Young-diagram inequalities for the SU(4) comb

For each n ∈ ℤ, the sites aₙ and bₙ have four states (colours), P swaps two sites, and

H = Σₙ [P(aₙ, aₙ₊₁) + P(aₙ, bₙ)].

Bound the ground-state energy per cell, e, in exact rationals.

Bounds and percentage ranges are rounded outwards (lower ends down, upper ends up), but values after ≈ are rounded to the nearest. The gap and percentages come from the printed bounds.

Averaged over n, let x = ⟨P(aₙ, aₙ₊₁)⟩ and y = ⟨P(aₙ, bₙ)⟩, so that e = x + y. A block here is two groups of sites, with one coupling inside each and one between them. The sum P(A) of all swaps in a group equals Σ(column − row) over the boxes of its Young diagram, which has at most four rows and is written by row lengths. The swaps across are P(A; B) = P(A ∪ B) − P(A) − P(B), and α⊗β → γ gives the diagrams of A, B and A ∪ B. A block's lowest level, averaged over its images under the lattice's symmetries, is a linear inequality on the means, and a linear program combines these.

Single bonds give x ≥ −1 and y ≥ −1, so e ≥ −1 − 1 = −2. Such blocks of three, four, five or six gain nothing in x and y alone.

Bring in the uncoupled p = ⟨P(aₙ, bₙ₊₁) + P(bₙ, aₙ₊₁)⟩/2, which must cancel in the end:
- 2P(b₁, a₂; a₁) − P(b₁, a₂) is least for [11]⊗[1] → [111], at 2(−3 + 1) − (−1) = −3, tied with [2]⊗[1] → [21], so 2x + 2y − p ≥ −3.
- P(a₁, b₁, b₂, a₃, b₃; a₂) is least for [221]⊗[1] → [2211], at −5 + 2 = −3, tied with [311]⊗[1] → [3111], so 2x + y + 2p ≥ −3.
Then e = (1/3)(2x + 2y − p) + (1/6)(2x + y + 2p) + (1/6)y ≥ −1 − 1/2 − 1/6 = −5/3 ≈ −1.6667. An optimal point is x = −2/3, y = −1, p = −1/3.

Bring in the uncoupled q = ⟨P(aₙ, aₙ₊₂)⟩, which must cancel in the end:
- P(a₁, b₂, b₃, a₄; a₂, a₃) is least for [211]⊗[2] → [2211], at −5 + 2 − 1 = −4, tied with [22]⊗[11] → [2211], [22]⊗[2] → [222] and [31]⊗[11] → [3111], so x + y + p + q ≥ −2.
- 3P(a₁, b₂, a₃; a₂) − P(a₁, b₂, a₃) is least for [111]⊗[1] → [1111], at 3(−6 + 3) − (−3) = −6, tied with [21]⊗[1] → [211] and [3]⊗[1] → [31], so 6x + 3y − 2p − q ≥ −6.
Then e = (1/16)(2x + y + 2p) + (1/8)(x + y + p + q) + (1/8)(6x + 3y − 2p − q) + (7/16)y ≥ −3/16 − 1/4 − 3/4 − 7/16 = −13/8 = −1.625. An optimal point is x = −5/8, y = −1, p = −3/8, q = 0.

All two-group blocks of up to six among seven consecutive sites (ordered a₁, b₁, a₂, …), with 10 unknowns, stay at −13/8. The uncoupled p and q were picked with hindsight, by trying subsets of the means in this program's certificate.

From above, take products of antisymmetrized blocks. A swap is −1 inside one, and between blocks its mean is the chance of equal colours. Periods of 1, 2, 3 and 4 cells were searched.
- Single sites, repeated every two cells: give colour 1 to a₁, b₂ and colour 2 to b₁, a₂. Then x = 0 and y = 0, so e ≤ 0.
- Pairs, repeated every two cells: antisymmetrize a₁b₁ in colours {1, 2} and a₂b₂ in colours {3, 4}. Then x = 0 and y = −1, so e ≤ −1.
- Up to four sites, repeated every two cells: antisymmetrize a₁b₁a₂b₂ in a singlet. Then x = (−1 + 1/4)/2 = −3/8 and y = −1, so e ≤ −11/8 = −1.375.

Numerically, weighted clusters of 8 sites certify e ≥ −1.582 (1 s), and a matrix-product state of bond dimension 32 certifies e ≤ −1.484 (2 s). The gap between the rational bounds −13/8 and −11/8 is 0.250, about 13% of the best upper bound's depth below the infinite-temperature energy of 0.5. By the numerical bounds, the rational lower bound's own error is 17 to 57% of that gap.

The matrix-product state has x = −0.537, y = −0.948, p = −0.340 and q = 0.295 (uncertified).